Four spins coupled to one boson mode

X and Z are Pauli matrices, a string is a product of them, and a annihilates a boson. Enclose the lowest eigenvalue E₀ of
  (a) H = −Z₁Z₃ + Z₁Z₄ − X₁ − 4X₂ − 3X₃ − 2X₄ + 2a†a + (a + a†)(Z₁ + Z₂ + Z₄)
  (b) H = Z₁Z₃ − 2Z₁Z₄ − 2X₁ − 4X₂ − X₃ − X₄ + a†a + (a + a†)(2Z₁ + Z₂ + Z₄)
  (c) H = Z₁Z₃ + Z₁Z₄ − X₁ − 4X₂ − 3X₃ − X₄ + 4a†a + (a + a†)(2Z₁ + 2Z₂ + Z₄)
  (d) H = −2Z₁Z₃ − 2Z₁Z₄ − 3X₁ − 2X₂ − X₃ − X₄ + 2a†a + (a + a†)(2Z₁ + 2Z₂ + 2Z₄)

Bounds are rounded outwards (lower ones down, upper ones up). Percentages come from the rounded numbers as printed.

(a) A mode of frequency ω that couples to a spin operator Q has ωa†a + (a + a†)Q = ω(a + Q/ω)†(a + Q/ω) − Q²/ω. The first term is nonnegative, and is dropped. Here Q²/ω is
  (Z₁ + Z₂ + Z₄)²/2 = 3/2 + Z₁Z₂ + Z₁Z₄ + Z₂Z₄, for a
so H ≥ −3/2 + K, with K = −Z₁Z₃ − X₁ − 4X₂ − 3X₃ − 2X₄ − Z₁Z₂ − Z₂Z₄. On any set of mutually anticommuting strings P, Σ⟨P⟩² ≤ 1, because the operator Σ⟨P⟩P has the mean Σ⟨P⟩² and squares to that same number. These inequalities can be added with weights. The weighted sets
  1 × {X₁, Z₁Z₂}
  3 × {X₂, Z₁Z₂}
  3 × {Z₁Z₃, X₃}
  1 × {X₂, Z₂Z₄}
  2 × {X₄, Z₂Z₄}
add up to 3⟨Z₁Z₃⟩² + ⟨X₁⟩² + 4⟨X₂⟩² + 3⟨X₃⟩² + 2⟨X₄⟩² + 4⟨Z₁Z₂⟩² + 3⟨Z₂Z₄⟩² ≤ 10. By Cauchy–Schwarz, with each squared coupling divided by its coefficient in that sum,
  ⟨K⟩² ≤ 10·(1/3 + 1 + 16/4 + 9/3 + 4/2 + 1/4 + 1/3) = 655/6,
so E₀ ≥ −11.9483.

For an upper bound, give the spins (⟨Z⟩, ⟨X⟩) = (−0.8, 0.6), (−0.28, 0.96), (−0.28, 0.96), (−0.28, 0.96), so that ⟨Q⟩ is −1.36 for a. A coherent state with a = −⟨Q⟩/ω adds −⟨Q⟩²/ω, and ⟨H⟩ = −(−0.8)·(−0.28) + (−0.8)·(−0.28) − 0.6 − 4·0.96 − 3·0.96 − 2·0.96 − 0.5·1.8496 = −10.1648.

Hence −11.9483 ≤ E₀ ≤ −10.1648, a gap of 18% of the trial energy's depth below the mean over all spin states with no bosons (at 0). Numerically (uncertified) E₀ ≈ −10.8072, so the lower bound has 64% of the slack.

(b) Here Q²/ω is
  (2Z₁ + Z₂ + Z₄)²/1 = 6 + 4Z₁Z₂ + 4Z₁Z₄ + 2Z₂Z₄, for a
so H ≥ −6 + K, with K = Z₁Z₃ − 6Z₁Z₄ − 2X₁ − 4X₂ − X₃ − X₄ − 4Z₁Z₂ − 2Z₂Z₄. The weighted sets
  6 × {X₂, Z₁Z₂}
  2 × {Z₁Z₃, X₃}
  6 × {Z₁Z₄, X₁}
  3 × {Z₁Z₄, X₄}
  3 × {X₂, Z₂Z₄}
add up to 2⟨Z₁Z₃⟩² + 9⟨Z₁Z₄⟩² + 6⟨X₁⟩² + 9⟨X₂⟩² + 2⟨X₃⟩² + 3⟨X₄⟩² + 6⟨Z₁Z₂⟩² + 3⟨Z₂Z₄⟩² ≤ 20. By Cauchy–Schwarz,
  ⟨K⟩² ≤ 20·(1/2 + 36/9 + 4/6 + 16/9 + 1/2 + 1/3 + 16/6 + 4/3) = 2120/9,
so E₀ ≥ −21.3479.

For an upper bound, give the spins (⟨Z⟩, ⟨X⟩) = (−1, 0), (−0.8, 0.6), (0.6, 0.8), (−1, 0), so that ⟨Q⟩ is −3.8 for a. Then ⟨H⟩ = (−1)·0.6 − 2·(−1)·(−1) − 4·0.6 − 0.8 − 14.44 = −20.24.

Hence −21.3479 ≤ E₀ ≤ −20.24, a gap of 5.5% of the trial energy's depth below the mean over all spin states with no bosons (at 0). Numerically E₀ ≈ −20.5447, so the lower bound has 72% of the slack.

(c) Here Q²/ω is
  (2Z₁ + 2Z₂ + Z₄)²/4 = 9/4 + 2Z₁Z₂ + Z₁Z₄ + Z₂Z₄, for a
so H ≥ −9/4 + K, with K = Z₁Z₃ − X₁ − 4X₂ − 3X₃ − X₄ − 2Z₁Z₂ − Z₂Z₄. The weighted sets
  1 × {X₁, Z₁Z₂}
  3 × {X₂, Z₁Z₂}
  3 × {Z₁Z₃, X₃}
  1 × {X₂, Z₂Z₄}
  1 × {X₄, Z₂Z₄}
add up to 3⟨Z₁Z₃⟩² + ⟨X₁⟩² + 4⟨X₂⟩² + 3⟨X₃⟩² + ⟨X₄⟩² + 4⟨Z₁Z₂⟩² + 2⟨Z₂Z₄⟩² ≤ 9. By Cauchy–Schwarz,
  ⟨K⟩² ≤ 9·(1/3 + 1 + 16/4 + 9/3 + 1 + 4/4 + 1/2) = 195/2,
so E₀ ≥ −9/4 − √390/2 ≥ −12.1243.

For an upper bound, give the spins (⟨Z⟩, ⟨X⟩) = (0.96, 0.28), (0.8, 0.6), (−0.28, 0.96), (0.8, 0.6), so that ⟨Q⟩ is 4.32 for a. Then ⟨H⟩ = 0.96·(−0.28) + 0.96·0.8 − 0.28 − 4·0.6 − 3·0.96 − 0.6 − 0.25·18.6624 = −10.3264.

Hence −12.1243 ≤ E₀ ≤ −10.3264, a gap of 17% of the trial energy's depth below the mean over all spin states with no bosons (at 0). Numerically E₀ ≈ −10.9153, so the lower bound has 67% of the slack.

(d) Here Q²/ω is
  (2Z₁ + 2Z₂ + 2Z₄)²/2 = 6 + 4Z₁Z₂ + 4Z₁Z₄ + 4Z₂Z₄, for a
so H ≥ −6 + K, with K = −2Z₁Z₃ − 6Z₁Z₄ − 3X₁ − 2X₂ − X₃ − X₄ − 4Z₁Z₂ − 4Z₂Z₄. The weighted sets
  3 × {X₁, Z₁Z₂}
  1 × {X₂, Z₁Z₂}
  2 × {Z₁Z₃, X₃}
  4 × {Z₁Z₄, X₁}
  2 × {Z₁Z₄, X₄}
  4 × {X₂, Z₂Z₄}
add up to 2⟨Z₁Z₃⟩² + 6⟨Z₁Z₄⟩² + 7⟨X₁⟩² + 5⟨X₂⟩² + 2⟨X₃⟩² + 2⟨X₄⟩² + 4⟨Z₁Z₂⟩² + 4⟨Z₂Z₄⟩² ≤ 16. By Cauchy–Schwarz,
  ⟨K⟩² ≤ 16·(4/2 + 36/6 + 9/7 + 4/5 + 1/2 + 1/2 + 16/4 + 16/4) = 10688/35,
so E₀ ≥ −23.4749.

For an upper bound, give the spins (⟨Z⟩, ⟨X⟩) = (−0.96, 0.28), (−0.96, 0.28), (−0.8, 0.6), (−1, 0), so that ⟨Q⟩ is −5.84 for a. Then ⟨H⟩ = −2·(−0.96)·(−0.8) − 2·(−0.96)·(−1) − 3·0.28 − 2·0.28 − 0.6 − 0.5·34.1056 = −22.5088.

Hence −23.4749 ≤ E₀ ≤ −22.5088, a gap of 4.3% of the trial energy's depth below the mean over all spin states with no bosons (at 0). Numerically E₀ ≈ −22.7331, so the lower bound has 77% of the slack.